Frustrating spins 1 on a 7-site fragment of the triangular lattice

All 7 sites have spin s = 1. H = Σ J Sᵢ·Sⱼ over 9 bonds:
J = 1 on 1–4, 2–4, 3–4, 3–6, 4–5, 5–7
J = x on 1–2, 1–3, 2–5
As x rises from 0, bound the first point x* at which the ground state's total spin changes.

Bounds are rounded outwards (lower ones down, upper ones up), and the intercepts and slopes of the states' lines are rounded up. Percentages come from the printed bounds.

Write H = A + xB. For x ≤ 0, Lieb–Mattis applies to the sublattices {1,2,3,5} and {4,6,7}, of spins 4×1 = 4 and 3×1 = 3, so S = 1. Let E be the lowest energy with S = 1, and F that of the other 7 sectors. Certified diagonalization (<0.1 s) gives, at x = 0:
S | multiplets | energy ≥ | slope ⟨B⟩ ≤
0 | 36 | −7.248 | −0.139
1 | 91 | −8.177 | 2.589
2 | 105 | −7.592 | 2.504
3 | 84 | −6.696 | 2.484
4 | 49 | −5.148 | 2.701
The 3 sectors left out have energy ≥ −3.238.

Split B into solvable pieces, with S(…) summing spins:
  0.5 S₁·S(2,3) ≥ −0.5×1×(2 + 1) = −1.5; likewise S₂·S(1,5)
  0.5 S₁·S₃ ≥ −0.5×1×(1 + 1) = −1; likewise S₂·S₅
Pairs in several pieces get their full J: 2×0.5 = 1 on 1–2, 1–3 (and pairs equivalent by symmetry). So B ≥ −2×1.5 − 2×1 = −5. By Weyl, F ≥ −7.592 − 5x while E's state at x = 0 gives E ≤ −8.176 + 2.589x, so x* ≥ 0.584/7.589 ≥ 0.0769.

E and F are concave, so they lie above their chords and below their states' lines ⟨A⟩ + x⟨B⟩. The spin holds while one of E's lines is under F's chords, and has changed once one of F's lines is under E's chords. A coarse scan first finds the spin changed at x = 0.5, so start there.
x = 0.5: E ≥ −7.182 with line −6.676 − 1.011x, and F ≥ −7.558 (S = 0) with line −6.993 − 1.128x.
  −8.176 + 2.589x minus F's chord is −0.584 at 0 and 0.6765 at 0.5, so x* ≥ 0.5×0.584/1.2605 ≥ 0.23.
  −6.993 − 1.128x minus E's chord is 1.184 at 0 and −0.375 at 0.5, so x* ≤ 0.5×1.184/1.559 ≤ 0.38.
x = 0.3: E ≥ −7.459 with line −8.085 + 2.092x, and F ≥ −7.379 (S = 0) with line −7.17 − 0.695x.
  [0, 0.3] is safe: at worst, at 0.3, −7.457 < −7.379.
  −8.085 + 2.092x minus F's chord is −0.0784 at 0.3 and 0.519 at 0.5, so x* ≥ 0.3 + 0.2×0.0784/0.5974 ≥ 0.326.
  −7.17 − 0.695x minus E's chord is 0.0805 at 0.3 and −0.3355 at 0.5, so x* ≤ 0.3 + 0.2×0.0805/0.416 ≤ 0.339.
x = 0.345: E ≥ −7.3678 with line −8.0318 + 1.9249x, and F ≥ −7.4118 (S = 0) with line −7.144 − 0.7761x.
  −8.0318 + 1.9249x minus F's chord is −0.07533 at 0.3 and 0.0440905 at 0.345, so x* ≥ 0.3 + 0.045×0.07533/0.1194205 ≥ 0.3283.
  −7.144 − 0.7761x minus E's chord is 0.08217 at 0.3 and −0.0439545 at 0.345, so x* ≤ 0.3 + 0.045×0.08217/0.1261245 ≤ 0.3294.

So 0.3283 ≤ x* ≤ 0.3294. The width is 0.34% of the lower end, and Weyl's bound reached 23% of that end. To first order in x, S = 0 would cross at (−7.248 + 8.177)/(2.589 + 0.139) ≈ 0.341. Classical spins start to cant near 0.293. Further diagonalization finds a ground state with S = 0 at x = 0.33 and 0.5; S = 1 at x = 1, 1.5, 2, 3, 5 and 10.